Is the CCSD density matrix that of any state? 1,4-azaborine (C₄H₆BN) with N–H4 at 1.2 Å, (8e, 8o)

The model geometry is planar C2v, with these bond lengths in Å: B–C1, B–C4 1.52; C1–C2, C3–C4 1.35; C2–N, C3–N 1.36; B–H1 1.17; C1–H2, C4–H6 1.08; C2–H3, C3–H5 1.08; N–H4 1.01. Angles: C4–B–C1 113°, C2–C1–B 120°, H2–C1–B 124°, H3–C2–C1 124°. From there N–H4 is set to 1.2 Å, the pieces moving rigidly. H is the Coulomb Hamiltonian of 8 electrons in the 8 natural orbitals of a ¹A₁ CASSCF/6-31G solution, with 17 inner orbitals (9 a₁, 1 a₂, 1 b₁, 6 b₂) kept full. This finite model is defined by its integrals in double precision, and its lower bounds say nothing about the continuum.

Orbitals (C2v labels; main atomic weights):
1 (a₁): σ(C–N); N 2s 51%, C2/C3 2p 35%
2 (b₂): σ(C–N); N 2p 56%, C2/C3 2p 34%
3 (b₁): π(C–N); N 2p 77%, C2/C3 2p 12%
4 (a₁): σ(N–H4); N 2p 52%, H4 1s 37%
5 (a₁): σ*(N–H4); H4 1s 58%, N 2p 27%
6 (b₁): π*(C–N); C2/C3 2p 39%, N 2p 17%, non-valence 32%
7 (b₂): σ*(C–N); N 2p 36%, C2/C3 2p 34%
8 (a₁): σ*(C–N); C2/C3 2p 37%, N 2s 26%, C2/C3 2s 18%

The determinant Φ with occupations |22220000⟩ lies at −233.9826 hartree. E is H's lowest singlet eigenvalue, in millihartree (mEh) from there, and −E will be called the correlation energy. Which positivity conditions do the CCSD moments break, and does that take the CCSD energy below E?

Energy bounds are rounded outwards (lower ones down, upper ones up), and the Hartree–Fock, MP2, CCSD and CCSD(T) energies towards E. The bounds' gaps, and the percentages that follow, come from the printed numbers.

⟨H⟩ is linear in the one- and two-electron density matrices (the moments), so its minimum under conditions that every state obeys is a lower bound, here certified in interval arithmetic. The minimizing moments are called the optimum. With annihilators a, occupations n = a†a and their total N, ⟨B†B⟩ ≥ 0 for any linear combination B of monomials aa (D), a†a† (Q) or a†a (G). For aaa (T1) or a†aa (T2), the three-electron terms cancel in ⟨B†B + BB†⟩ ≥ 0. The moments are spin-invariant, and obey the sum rules ⟨X(N − 8)⟩ = ⟨XS_z⟩ = 0 for X = 1 or a†a.

Full CI (492 ¹A₁ functions) gives a state Ψ with the leading weights |22220000⟩ 0.950, |22202000⟩ 0.012, |22020200⟩ 0.0062, |21120110⟩ 0.0056, |22111100⟩ 0.0047, |12120101⟩ 0.0043. Ψ proves E ≤ −118.233 and is numerically exact, so a lower bound's gap to that is its own slack. MP2, CCSD (iterated from the CISD amplitudes) and CCSD(T) are floating-point values for the same H, on the restricted Hartree–Fock solution that Φ relaxes to. Its HOMO–LUMO gap is 0.94 hartree. In mEh from Φ, it lies at −0.194, MP2 at −109.275, CCSD at −117.413 and CCSD(T) at −117.655.

The CCSD moments are symmetrized matrix elements between its left (Λ) and right states. They obey the sum rules and give its energy, but since the two states differ, squares need not be positive. Like the optima, they are uncertified. In this selection, n with no arrow counts both spins, and S is an orbital's spin.
rounded mean of | Ψ | CCSD | DQG+T1+T2 | DQG
n₁ | 1.984 | 1.984 | 1.984 | 1.979
n₂ | 1.979 | 1.980 | 1.979 | 1.976
n₃ | 1.969 | 1.970 | 1.969 | 1.965
n₄ | 1.965 | 1.966 | 1.965 | 1.962
n₅ | 0.035 | 0.034 | 0.035 | 0.039
n₆ | 0.030 | 0.029 | 0.031 | 0.035
n₇ | 0.020 | 0.019 | 0.020 | 0.024
n₈ | 0.018 | 0.018 | 0.018 | 0.022
a†₅↑a†₅↓a₄↓a₄↑ | −0.109 | −0.109 | −0.110 | −0.123
a†₆↑a†₆↓a₃↓a₃↑ | −0.081 | −0.080 | −0.081 | −0.090
a†₇↑a†₇↓a₂↓a₂↑ | −0.054 | −0.054 | −0.055 | −0.057
S₃·S₆ | −0.009 | −0.009 | −0.009 | −0.009
S₂·S₇ | −0.007 | −0.007 | −0.007 | −0.007

An eigenvalue is the least value of a condition's mean square over B with coefficients of norm 1. For the CCSD moments:
condition | eigenvalue | its operator B
D | −0.00009 | 0.87 a₆↓a₆↑ − 0.45 a₅↓a₅↑ − 0.11 a₈↓a₅↑ + 0.11 a₈↑a₅↓ + …
Q | −0.00009 | 0.77 a†₃↑a†₃↓ − 0.61 a†₄↑a†₄↓ + …
G | −0.00009 | 0.53 a†₃↑a₆↑ − 0.53 a†₃↓a₆↓ + 0.45 a†₄↑a₅↑ − 0.45 a†₄↓a₅↓ + 0.11 a†₄↑a₈↑ + …
T1 | above −10⁻⁵ | –
T2 | above −10⁻⁵ | –

CCSD violates D, for example on orbitals 2 [σ(C–N)], 3 [π(C–N)], 6 [π*(C–N)] and 7 [σ*(C–N)]. Take B₁ = a₃↑a₂↑ and B₂ = a₇↑a₆↑.
rounded mean of | Ψ | CCSD
B₁†B₁ = n₂↑n₃↑ | 0.975368 | 0.975707
B₂†B₂ = n₆↑n₇↑ | 0.001192 | 0.000913
B₁†B₂ = a†₂↑a†₃↑a₇↑a₆↑ | −0.030918 | −0.030356
In the last column the cross term's size exceeds the Cauchy–Schwarz limit √(0.975707×0.000913) = 0.029847. For B = B₁ + 29B₂, ⟨B†B⟩ = 0.975707 + 841×0.000913 − 58×0.030356 = −0.017108, against 0.184596 in Ψ.

CCSD violates Q, for example on orbitals 2 [σ(C–N)], 3 [π(C–N)], 6 [π*(C–N)] and 7 [σ*(C–N)]. Take B₁ = a†₆↑a†₇↑ and B₂ = a†₂↑a†₃↑.
rounded mean of | Ψ | CCSD
B₁†B₁ = (1−n₆↑)(1−n₇↑) = 1 − n₆↑ − n₇↑ + n₆↑n₇↑ | 0.976307 | 0.976645
B₂†B₂ = (1−n₂↑)(1−n₃↑) = 1 − n₂↑ − n₃↑ + n₂↑n₃↑ | 0.001202 | 0.000913
B₁†B₂ = a₇↑a₆↑a†₂↑a†₃↑ = a†₂↑a†₃↑a₇↑a₆↑ | −0.030918 | −0.030356
In the last column the cross term's size exceeds the Cauchy–Schwarz limit √(0.976645×0.000913) = 0.029861. For B = B₁ + 29B₂, ⟨B†B⟩ = 0.976645 + 841×0.000913 − 58×0.030356 = −0.016170, against 0.193945 in Ψ.

CCSD violates G, for example on orbitals 2 [σ(C–N)], 3 [π(C–N)], 6 [π*(C–N)] and 7 [σ*(C–N)]. Take B₁ = a†₇↑a₃↓, B₂ = a†₆↑a₂↓ and B₃ = a†₃↑a₇↓.
rounded mean of | Ψ | CCSD
B₁†B₁ = n₃↓(1−n₇↑) = n₃↓ − n₃↓n₇↑ | 0.97687 | 0.97722
B₂†B₂ = n₂↓(1−n₆↑) = n₂↓ − n₂↓n₆↑ | 0.97672 | 0.97707
B₃†B₃ = (1−n₃↑)n₇↓ = n₇↓ − n₃↑n₇↓ | 0.00216 | 0.00189
B₁†B₂ = a†₃↓a₇↑a†₆↑a₂↓ = −a†₃↓a†₆↑a₇↑a₂↓ | −0.00047 | −0.00047
B₁†B₃ = a†₃↓a₇↑a†₃↑a₇↓ = −a†₃↑a†₃↓a₇↓a₇↑ | 0.00630 | 0.00625
B₂†B₃ = a†₂↓a₆↑a†₃↑a₇↓ = a†₂↓a†₃↑a₇↓a₆↑ | −0.04358 | −0.04306
For B = B₁ − 5B₂ − 106B₃, the last column gives ⟨B†B⟩ = 0.97722 + 25×0.97707 + 11236×0.00189 + 10×0.00047 − 212×0.00625 − 1060×0.04306 = −0.32389, against 2.13893 in Ψ.

The lower bounds L are:
conditions | L | gap over −E | seconds
DQ | −847.553 | 617% | 0.05
DQG | −132.153 | 12% | 0.1
DQG+T1 | −122.378 | 3.5% | 0.2
DQG+T1+T2 | −118.663 | 0.36% | 1.3
Each comes with an identity ⟨H⟩ − L = a sum of squares, which holds for any moments that obey the sum rules. Split by condition, the certificates found give, in mEh:
certificate | moments | D | Q | G | T1 | T2 | rounding | ⟨H⟩ − L
DQ | Ψ | 365.797 | 363.522 | – | – | – | 0.001 | 729.320
DQ | CCSD | 366.381 | 363.759 | – | – | – | 0.000 | 730.140
DQG | Ψ | 0.958 | 1.781 | 11.180 | – | – | 0.001 | 13.920
DQG | CCSD | 0.919 | 1.721 | 12.100 | – | – | 0.000 | 14.740
DQG+T1 | Ψ | 0.067 | 0.164 | 1.580 | 2.333 | – | 0.001 | 4.145
DQG+T1 | CCSD | 0.007 | 0.031 | 2.625 | 2.301 | – | 0.001 | 4.965
DQG+T1+T2 | Ψ | 0.002 | 0.004 | 0.169 | 0.000 | 0.253 | 0.002 | 0.430
DQG+T1+T2 | CCSD | −0.001 | −0.003 | 0.842 | 0.000 | 0.412 | 0.000 | 1.250

CCSD is at least 0.820 mEh above E (about 0.69% of −E), although no state has its moments. CCSD(T) is at least 0.578 mEh above E (about 0.49% of −E). MP2 is at least 8.958 mEh above E (about 7.6% of −E).